Cutting a seven-site cluster with 15 bonds into fragments: lower bounds in the Hubbard model

The seven sites have one orbital each, and the 15 bonds are 1–2–…–7, 1–3, 1–6, 1–7, 2–6, 2–7, 3–7, 4–6, 4–7 and 5–7. The Hamiltonian is H = −t Σ hᵢⱼ + U Σ nᵢ↑nᵢ↓, where hᵢⱼ = Σσ (c†ᵢσ cⱼσ + h.c.) hops along a bond. Here t = 1 and U = 4, so energies are in units of t.

We bound E₀, the lowest energy of this finite lattice model with eight electrons, using interacting pieces of at most five sites.

Bounds are rounded outwards (lower ones down, upper ones up), unless marked “about”. Gaps and percentages come from the printed numbers.

From above, the best determinant found, which breaks spin symmetry with |n↑ − n↓| up to 0.76, gives −1.673 and a Lanczos vector of spin 0 over 1225 determinants gives E₀ ≤ −2.360, with a hopping energy of −8.17. For a lower bound, put xᵢ = nᵢ − 1 and qᵢ = xᵢ²/2. Since Σxᵢ = 1, the on-site terms equal 4Σqᵢ + 2, and any multiple μ(Σxᵢ − 1) can be subtracted. If H is cut into pieces, E₀ is at least the sum of their lowest eigenvalues, each taken over all electron numbers N and spins S (Anderson's bound).

Start with the bonds. Each term is shared equally among those of the 15 pieces that contain it. Here μ = 4.2, which leaves a constant of 6.2. Like pieces share a row.

piece | how many | N, S | energy ≥
−h₁₂ + q₁ + q₂ − 1.05(x₁ + x₂) | 4 | 2, 0 | −1.562
−h₁₆ + q₁ + 0.8q₆ − 1.05x₁ − 0.84x₆ | 3 | 2, 0 | −1.607
−h₁₇ + q₁ + (2/3)q₇ − 1.05x₁ − 0.7x₇ | 4 | 2, 0 | −1.647
−h₄₅ + q₄ + (4/3)q₅ − 1.05x₄ − 1.4x₅ | 1 | 3, 1/2 | −1.646
−h₅₆ + (4/3)q₅ + 0.8q₆ − 1.4x₅ − 0.84x₆ | 1 | 3, 1/2 | −1.598
−h₅₇ + (4/3)q₅ + (2/3)q₇ − 1.4x₅ − 0.7x₇ | 1 | 2, 0 | −1.635
−h₆₇ + 0.8q₆ + (2/3)q₇ − 0.84x₆ − 0.7x₇ | 1 | 2, 0 | −1.671

So E₀ ≥ 6.2 − 4×1.562 − 3×1.607 − 4×1.647 − 1.646 − 1.598 − 1.635 − 1.671 = −18.007. The pieces' ground states disagree: ⟨q₅⟩ is 0.208 in {5, 7} but 0.286 in {5, 6} (the symmetry-averaged trial state has 0.152). Moving a little of a term to the piece where it contributes the higher energy raises the sum.

The next table tunes the shares, then adds a free-electron piece that spans the whole graph (its minimum is −Σ|one-electron levels|), and then lets overlapping pieces trade terms Sᵢ·Sⱼ, xᵢxⱼ and longer hops that cancel in the sum. Each entry has its own tuned μ.

pieces | how many | sites in each | equal | tuned | free piece | trades | gap/hopping energy | seconds
bonds | 15 | 2 | −17.99 | −17.76 | −4.84 | −4.84 | 30% | 1.5
connected triples | 28 | 3 | −10.49 | −6.29 | −4.19 | −4.17 | 22% | 5.4
triangles and squares | 14 | 3–4 | −7.29 | −6.23 | −4.19 | −3.87 | 18% | 2.1
connected sets of four | 33 | 4 | −7.15 | −3.85 | −3.54 | −3.29 | 11% | 12
fused triangles and squares (joined in pairs where they share a bond) | 11 | 4–5 | −5.27 | −3.46 | −3.41 | −3.09 | 8.9% | 3.4

For the fused triangles and squares, the three steps remove 62%, 2% and 11% of the equal shares' gap. Without the free piece, the tuned bonds do worse than simply dropping U, which gives about −9.41.

Here is a whole certificate on the fused triangles and squares, with the shares from the column “free piece” rounded. Here μ = 1.48, which leaves a constant of 3.48. Four pieces are left with no terms. Copies are images under the symmetry (1↔2). A piece's slack is its mean in the symmetry-averaged trial state less its bound.

piece | copies | N, S | energy ≥ | slack
−0.11h₁₂ − 0.12(h₁₃ + h₂₃) − 0.1(h₁₆ + h₂₆) − 0.09h₃₄ − 0.08h₄₆ + 0.5(q₁ + q₂) + 0.6q₃ + 0.32q₄ + 0.48q₆ − 0.12(x₁ + x₂) − 0.19x₃ − 0.1x₄ − 0.14x₆ | 1 | 6, 1 | −0.260 | 0.082
−0.16h₁₂ − 0.17(h₁₃ + h₂₃) − 0.26(h₁₇ + h₂₇ + h₃₇) + 0.47(q₁ + q₂) + 0.26q₃ + 1.28q₇ − 0.21(x₁ + x₂) − 0.16x₃ − 0.2x₇ | 1 | 4, 1 | −0.543 | 0.156
−0.45h₁₂ − 0.51(h₁₆ + h₂₆) − 0.23(h₁₇ + h₂₇) − 0.26h₆₇ + 1.5(q₁ + q₂) + 2.02q₆ + 0.16q₇ − 0.46(x₁ + x₂) − 0.55x₆ − 0.17x₇ | 1 | 4, 0 | −0.872 | 0.171
−0.31h₁₃ − 0.13(h₁₆ + h₄₆) − 0.18h₁₇ − 0.34h₃₄ − 0.23h₃₇ − 0.16h₄₇ − 0.05h₆₇ + 1.53q₁ + 1.55q₃ + 1.34q₄ + 0.2q₆ + 0.56q₇ − 0.41x₁ − 0.51x₃ − 0.39x₄ − 0.05x₆ − 0.13x₇ | 2 | 5, 1/2 | −0.551 | 0.136
−0.01(h₃₄ + h₃₇ + h₄₅ + h₄₇) + 0.04q₃ + 0.08q₄ + 0.01q₅ − 0.02x₃ − 0.03x₄ | 1 | 4, 0 | −0.032 | 0.016
−0.99h₄₅ − 0.5h₄₆ − 0.58h₄₇ − (h₅₆ + h₅₇) − 0.49h₆₇ + 0.92q₄ + 3.99q₅ + 1.1q₆ + 1.44q₇ − 0.66x₄ − 1.48x₅ − 0.74x₆ − 0.53x₇ | 1 | 5, 3/2 | −2.215 | 0.159
−0.28h₁₂ − 0.4(h₁₃ + h₂₃) − 0.26(h₁₆ + h₂₆) − 0.33(h₁₇ + h₂₇) − 0.22h₃₄ − 0.27h₃₇ − 0.16h₄₆ − 0.09h₄₇ − 0.15h₆₇ − 0.28(x₁ + x₂) − 0.09x₃ + 0.09x₄ + 0.05x₆ − 0.32x₇ | 1 | free | −1.928 | 0.255

So E₀ ≥ 3.48 − 0.260 − 0.543 − 0.872 − 2×0.551 − 0.032 − 2.215 − 1.928 = −3.472. The slacks of all copies add up to 1.111, which is this certificate's gap up to rounding, and 24% of that lies in the piece on {1, 3, 4, 6, 7} and its image. The best entry in the table of all the cuts gives −3.09 ≤ E₀ ≤ −2.360.